The one-dimensional soft-Coulomb model of He₂⁺

Three electrons on a continuous line repel by w(r) = 1/√(r² + 1), in atomic units. Fixed nuclei of charges 2 and 2 at x = −1.25 and 1.25 attract each with v(x) = −2/√((x + 1.25)² + 1) − 2/√((x − 1.25)² + 1). E is the lowest doublet, and E′ the second doublet. Nuclear repulsion is not included.

Bounds, including those on v, orbital energies and Onsager's cost, are rounded outwards (lower ones down, upper ones up). Gaps and the percentage recovered come from the printed numbers.

Cutting the line at ±11 with Neumann conditions can only lower E, and v ≥ −0.367 outside. With one, two or three electrons out there, their repulsion dropped and the rest bounded as below, the energy is at least −4.287 − 0.367 = −4.654, −2.459 − 2 × 0.367 = −3.193 or −3 × 0.367 = −1.101. So a lower bound for |x| < 11 holds on the whole line, up to −4.654.

At the nuclei, v(1.25) = −2/√7.25 − 2 = −2.743. Inside the cuts, orbitals 1 to 6 have energies of at least −2.459, −2.032, −1.402, −1.005, −0.737, −0.561. Dropping w gives E ≥ −2 × 2.459 − 2.032 = −6.950.

Onsager: w is positive definite, so the three electrons with countercharges 1.3 and 1.3 at −1.25 and 1.25 have energy ≥ 0, self-terms included. In place of their repulsion, v becomes −0.7/√((x + 1.25)² + 1) − 0.7/√((x − 1.25)² + 1), at a cost of ½(3 + 1.3² + 1.3²)w(0) + 1.69w(2.5) ≤ 3.818. The new levels inside the cuts give E ≥ −2 × 0.803 − 0.522 − 3.818 = −5.946, recovering 62% of w's effect (about 1.62).

A preliminary trial state gives E ≤ −5.32. Bazley's inequality w ≥ P[P(w + c)⁻¹P]⁻¹P − c holds for any projection P and shift c > 0. If P keeps the orbital products with energy under the cutoff −5.32 + 3c, all others stay at or above −5.32, and a finite matrix gives the bound. Projected singly, the pairs in the orbitals (1,1,2), even or odd under exchange, would trade means for harmonic means:
pair | number | ⟨w⟩ | 1/⟨1/(w + 0.2)⟩ − 0.2
(1,1) even | 1 | 0.684 | 0.621
(1,2) odd | 1.5 | 0.592 − 0.151 ≈ 0.441 | 0.409
(1,2) even | 0.5 | 0.592 + 0.151 ≈ 0.743 | 0.690
First order is about −6.950 + 0.684 + 1.5 × 0.441 + 0.5 × 0.743 ≈ −5.233. The cutoff −4.72 keeps 32 doublets and gives −5.335. The best trial state's main configurations in the first eight orbitals have these uncertified weights.
orbitals | energy | in that matrix's lowest state | in the best trial state
(1,1,2) | −2 × 2.459 − 2.032 = −6.950 | 0.9186 | 0.9122
(1,2,3) | −2.459 − 2.032 − 1.402 = −5.893 | 0.0519 | 0.0544
(1,1,4) | −2 × 2.459 − 1.005 = −5.923 | 0.0268 | 0.0290
(1,1,6) | −2 × 2.459 − 0.561 = −5.479 | 0.0007 | 0.0007
(2,3,3) | −2.032 − 2 × 1.402 = −4.836 | 0.0006 | 0.0007
(2,2,4) | −2 × 2.032 − 1.005 = −5.069 | 0.0005 | 0.0007
(1,2,5) | −2.459 − 2.032 − 0.737 = −5.228 | 0.0004 | 0.0004
all others | – | 0.0005 | 0.0019

Rayleigh–Ritz with walls at ±11 gives upper bounds, and gaps are relative to w's effect, 1.62.
c | cutoff | Neumann states | lower | upper | gap | time
0.2 | −4.72 | 32 | −5.335 | −5.322 | 0.80% | 30 ms
0.5 | −3.82 | 84 | −5.3286 | −5.3238 | 0.30% | 40 ms
1 | −2.32 | 329 | −5.3262 | −5.3249 | 0.080% | 90 ms
2 | 0.68 | 1570 | −5.32545 | −5.32528 | 0.010% | 1.4 s
At the fixed cutoff −2.32, c = 0.05 gives −5.32814, c = 0.5 gives −5.32668, c = 1 gives −5.32614 and c = 1.1 gives only the omitted states' −2.32 − 3 × 1.1 = −5.62. Altogether −5.32545 ≤ E ≤ −5.32528.

The same method encloses the other state.
state | bound without w (inside the cuts) | main orbitals and weight | lower | upper | minus E
second doublet | −6.523 | (1,2,2), 83% | −5.01420 | −5.01368 | [0.31108, 0.31177]

Moving the two nuclei gives:
distance | nuclear repulsion | that plus E | E′ − E
1.5 | 4w(1.5) = 2.2188 | [−3.66190, −3.66128] | [0.42508, 0.42740]
2 | 4w(2) = 1.7889 | [−3.8024, −3.8009] | [0.4074, 0.4107]
2.5 | 4w(2.5) = 1.485563 | [−3.83989, −3.83971] | [0.31108, 0.31177]
3 | 4w(3) = 1.2649 | [−3.83539, −3.83444] | [0.21715, 0.21950]
4 | 4w(4) = 0.9701 | [−3.79444, −3.79356] | [0.09990, 0.10198]
So along this path the total has a local minimum between 2 and 3.